A moment hierarchy for spins 3/2 on a hexacapped hexagonal bipyramid

All 14 sites have spin s = 3/2. H = Σ J Sᵢ·Sⱼ over 36 bonds:
J = 4 on 1–7, 1–12, 2–7, 2–8, 3–8, 3–9, 4–9, 4–10, 5–10, 5–11, 6–11, 6–12
J = 3 on 1–13, 1–14, 2–13, 2–14, 3–13, 3–14, 4–13, 4–14, 5–13, 5–14, 6–13, 6–14
J = 2 on 1–2, 1–6, 2–3, 3–4, 4–5, 5–6, 7–13, 8–14, 9–13, 10–14, 11–13, 12–14
It has 2.7×10⁸ states and 12 site symmetries. Enclose its ground-state energy E₀.

Bounds are rounded outwards (lower ones down, upper ones up). Gaps and percentages come from the printed bounds.

Luttinger–Tisza. As a matrix, J + diag(μ) ⪰ 0 for μ = 10 on {1…6}, 6 on {7…12} and 12 on {13,14}. Then H + ½Σ μSᵢ² is a sum of squares, and E₀ ≥ −½Σ μ s(s+1) = −½(6×10×3.75 + 6×6×3.75 + 2×12×3.75) ≥ −225.00. With s² instead, unentangled states have ⟨H⟩ ≥ −135.00.

Or split H into solvable pieces and their symmetry images, and add up the minima. S(A) sums the spins on the sites A:
  S₁·S(7,12,13) ≥ −(3/2)×(9/2 + 1) = −8.25 [12 images]
  S(1,2,7,13)² ≥ 0 [6 images]
Pairs in several pieces get their full J: 2 + 2×1 = 4 on 1–7; 2 + 1 = 3 on 1–13 (and pairs equivalent by symmetry). Subtract the squares' s(s+1) terms, 24×3.75 = 90. So E₀ ≥ −12×8.25 − 90 = −189. Luttinger–Tisza's optimum would make S₁·S(7,12,13) ≈ −11.2, below its minimum.

Matrix-product states of spin 3 keeping 10, 30, 100 and 300 multiplets (11 s) certify E₀ ≤ −163.80, −165.43, −165.57 and −165.57. From below, minimize ⟨H⟩ over moments that obey ⟨O†O⟩ ≥ 0 for O in a growing span of operators, and two commutator conditions that any ground state meets. Quadratics are Sᵢ·Sⱼ, Sᵢ×Sⱼ and the symmetric traceless tensors SᵢᵃSⱼᵇ (also with i = j). Gaps are relative to the best trial energy, −165.57:
  the identity and the 14 spins, which is Luttinger–Tisza with the best μ (13 moments, <0.1 s): E₀ ≥ −225.00, gap 36%
  + quadratics on the 36 bonds (193 moments, 0.1 s): E₀ ≥ −168.64, gap 1.9%
  + quadratics on 88 pairs within distance 2 (412 moments, 0.6 s): E₀ ≥ −166.49, gap 0.56%
  + quadratics on all 91 pairs (412 moments, 0.6 s): E₀ ≥ −166.38, gap 0.49%
  + ⟨[H, Sᵢ·Sⱼ×Sₖ]⟩ = 0 (412 moments, 0.4 s): E₀ ≥ −166.33, gap 0.46%
  + ⟨[O†, [H, O]]⟩ ≥ 0 (412 moments, 2 s): E₀ ≥ −166.21, gap 0.39%
So −11.873 ≤ E₀/14 ≤ −11.826. Entanglement gains at least −135 + 165.57 = 30.57, and the enclosure's width, 0.64, is 2.1% of that.

The quadratics gain 58.62 in reaching −166.38. That bound falls to −171.22 (8% of the gain lost) without Sᵢ·Sⱼ, falls to −196.59 (52% of the gain lost) without Sᵢ×Sⱼ and barely changes without the tensors.

Uncertified mean ⟨Sᵢ·Sⱼ⟩ in the last relaxation (trial state in brackets), for 60 of the 91 pairs:
  distance 1: 1.98 (1.99) on 6 pairs like 1–2, −2.73 (−2.72) on 12 pairs like 1–7, −2.31 (−2.31) on 12 pairs like 1–13, 2.02 (2.03) on 6 pairs like 7–13
  distance 2: 1.73 (1.75) on 6 pairs like 1–3, 1.74 (1.76) on 3 pairs like 1–4, −1.72 (−1.76) on 12 pairs like 1–8
  distance 3: 1.72 (1.76) on 3 pairs like 7–10
The pieces' gap of 14% arises as the trial state's unrounded correlations give S₁·S(7,12,13) ≈ −7.75 against −8.25 and S(1,2,7,13)² ≈ 2.9 against 0.

With ⟨H⟩ at most the trial energy, quadratics and commutators certify that in any ground state ⟨Sᵢ·Sⱼ⟩, averaged over the 6 pairs like 7–13, is in [1.86, 2.08], out of [−3.75, 2.25]. Likewise 10.4 ≤ S(S+1) ≤ 13.1, so the total spin is 3.